Necessary and sufficient conditions for the well e^(−r) + 30e^(−8r) to bind

In the continuum in three dimensions, H = −∇² − g v(r) (ħ = 1, mass ½), with v(r) = e^(−r) + 30e^(−8r). For angular momenta ℓ = 0, 1, 2, 4, 5, 7 and 15, bound the coupling at which the first bound state appears.

Bounds and their coefficients are rounded outwards (lower bounds down, sufficient couplings up). The table of lower bounds and the errors come from the printed numbers.

With t = ln r and λ = ℓ + ½, a sector binds exactly when some w(t), which stands for √r times the radial function, has ∫(w′² + λ²w²) dt < g∫q w² dt, where q = r²v. Hölder's inequality and the sharp Sobolev inequality on the line then require g^p I(p) ≥ C(2λ)^(2p−1), with I(p) = ∫q^p dt and C = p^p Γ(p)²/((p − 1)^(p−1) Γ(2p)) (Glaser–Martin–Grosse–Thirring). p = 1 is Bargmann's condition.

I(1) = ∫ [r e^(−r) + 30r e^(−8r)] dr = 1 + 15/32 = 47/32 = 1.46875, so g ≥ 64λ/47
I(5/4) = ∫ r^(3/2) (e^(−r) + 30e^(−8r))^(5/4) dr ≈ 1.10468, so g ≥ 2.3810λ^(6/5)
I(3/2) = ∫ r²(e^(−r) + 30e^(−8r))^(3/2) dr ≈ 0.845248, so g ≥ 2.8566λ^(4/3)
I(2) = ∫ [r³e^(−2r) + 60r³e^(−9r) + 900r³e^(−16r)] dr = 3/8 + 40/729 + 675/8192 = 3059243/5971968 ≈ 0.512267, so g ≥ 3.2266λ^(3/2)
I(3) = ∫ [r⁵e^(−3r) + 90r⁵e^(−10r) + 2700r⁵e^(−17r) + 27000r⁵e^(−24r)] dr = 40/243 + 27/2500 + 324000/24137569 + 625/36864 ≈ 0.205786, so g ≥ 3.2706λ^(5/3)
I(4) = ∫ [r⁷e^(−4r) + 120r⁷e^(−11r) + 5400r⁷e^(−18r) + 108000r⁷e^(−25r) + 810000r⁷e^(−32r)] dr ≈ 0.0894756, so g ≥ 3.1373λ^(7/4)
I(6) = ∫ [r¹¹e^(−6r) + 180r¹¹e^(−13r) + 13500r¹¹e^(−20r) + 540000r¹¹e^(−27r) + 12150000r¹¹e^(−34r) + 145800000r¹¹e^(−41r) + 729000000r¹¹e^(−48r)] dr ≈ 0.0195768, so g ≥ 2.8739λ^(11/6)
p → ∞ is Hardy's bound. q peaks at r ≈ 2.00, where dq/dr = −r(r − 2)e^(−r) − 60r(4r − 1)e^(−8r) vanishes, and q ≤ 0.54136 gives g ≥ 1.8471λ².

The resulting lower bounds on g are:
ℓ | p = 1 | 5/4 | 3/2 | 2 | 3 | 4 | 6 | ∞
0 | 0.680 | 1.03 | 1.133 | 1.140 | 1.03 | 0.932 | 0.806 | 0.461
1 | 2.04 | 3.87 | 4.90 | 5.92 | 6.42 | 6.37 | 6.04 | 4.15
2 | 3.40 | 7.14 | 9.69 | 12.7 | 15.06 | 15.59 | 15.41 | 11.5
4 | 6.12 | 14.4 | 21.2 | 30.8 | 40.1 | 43.6 | 45.29 | 37.4
5 | 7.48 | 18.4 | 27.7 | 41.6 | 56.0 | 61.9 | 65.43 | 55.8
7 | 10.2 | 26.7 | 41.9 | 66.2 | 93.9 | 106 | 115.5 | 103
15 | 21.1 | 63.8 | 110 | 196 | 315 | 379 | 437 | 443

As v never rises, the s wave also needs √g ∫√v dr ≥ π/2 (Calogero–Cohn), and ∫√v dr ≈ 2.88157 gives g ≥ 0.29. Martin's s-wave condition is g² ∫v dr ∫r²v dr ≥ 1. Here ∫v dr = 1 + 15/4 = 19/4 = 4.75 and ∫r²v dr = 2 + 15/128 = 271/128 ≈ 2.11719, so g ≥ 0.31.

Any trial w gives a sufficient coupling, the left side's integral over the right's. Calogero's has a kink at r = R, and the Sobolev optimizers are smooth.
ℓ = 0: √min(r/R, R/r) with R = 1.5 gives 1/0.66768, or 1.50. sech(ln(r)/2) gives (4/3)/1.10826, or 1.204.
ℓ = 1: min(r/R, R/r)^(3/2) with R = 1.8 gives 3/0.31175, or 9.63. sech²(3 ln(r/1.5)/4) gives (24/5)/0.708397, or 6.776.
ℓ = 2: min(r/R, R/r)^(5/2) with R = 1.9 gives 5/0.20254, or 24.7. sech³(5 ln(r/1.8)/6) gives (64/7)/0.566494, or 16.140.
ℓ = 4: min(r/R, R/r)^(9/2) with R = 2 gives 9/0.11753, or 76.6. sech⁵(9 ln(r/1.9)/10) gives (1536/77)/0.435467, or 45.809.
ℓ = 5: min(r/R, R/r)^(11/2) with R = 2 gives 11/0.096875, or 113.6. sech⁵(11 ln(r/1.9)/10) gives (512/21)/0.368586, or 66.148.
ℓ = 7: min(r/R, R/r)^(15/2) with R = 2 gives 15/0.071555, or 210. sech⁸(15 ln(r/1.9)/16) gives (98304/2431)/0.3429477, or 117.913.
ℓ = 15: min(r/R, R/r)^(31/2) with R = 2 gives 31/0.034854, or 890. sech⁸(31 ln(r/2)/16) gives (1015808/12155)/0.174779, or 478.2.

A validated node count gives the true thresholds, and relative errors are measured from the middle of its interval. The table has them for the better upper bound and for the best finite p above. Its last columns share out the latter's loss, unless that is negligible, between the two inequalities, in the true state (uncertified).
ℓ | between | upper bound's error | p | its error | Hölder's share | Sobolev's
0 | 1.1906 and 1.1907 | 1.1% | 2 | 4.3% | 82% | 18%
1 | 6.6896 and 6.6897 | 1.3% | 3 | 4.0% | 73% | 27%
2 | 16.0407 and 16.0408 | 0.62% | 4 | 2.8% | 82% | 18%
4 | 45.7272 and 45.7273 | 0.18% | 6 | 0.96% | 88% | 12%
5 | 66.0752 and 66.0753 | 0.11% | 6 | 0.98% | 91% | 9%
7 | 117.8275 and 117.8276 | 0.073% | 6 | 2.0% | 74% | 26%
15 | 472.51 and 472.52 | 1.2% | 6 | 7.5% | 59% | 41%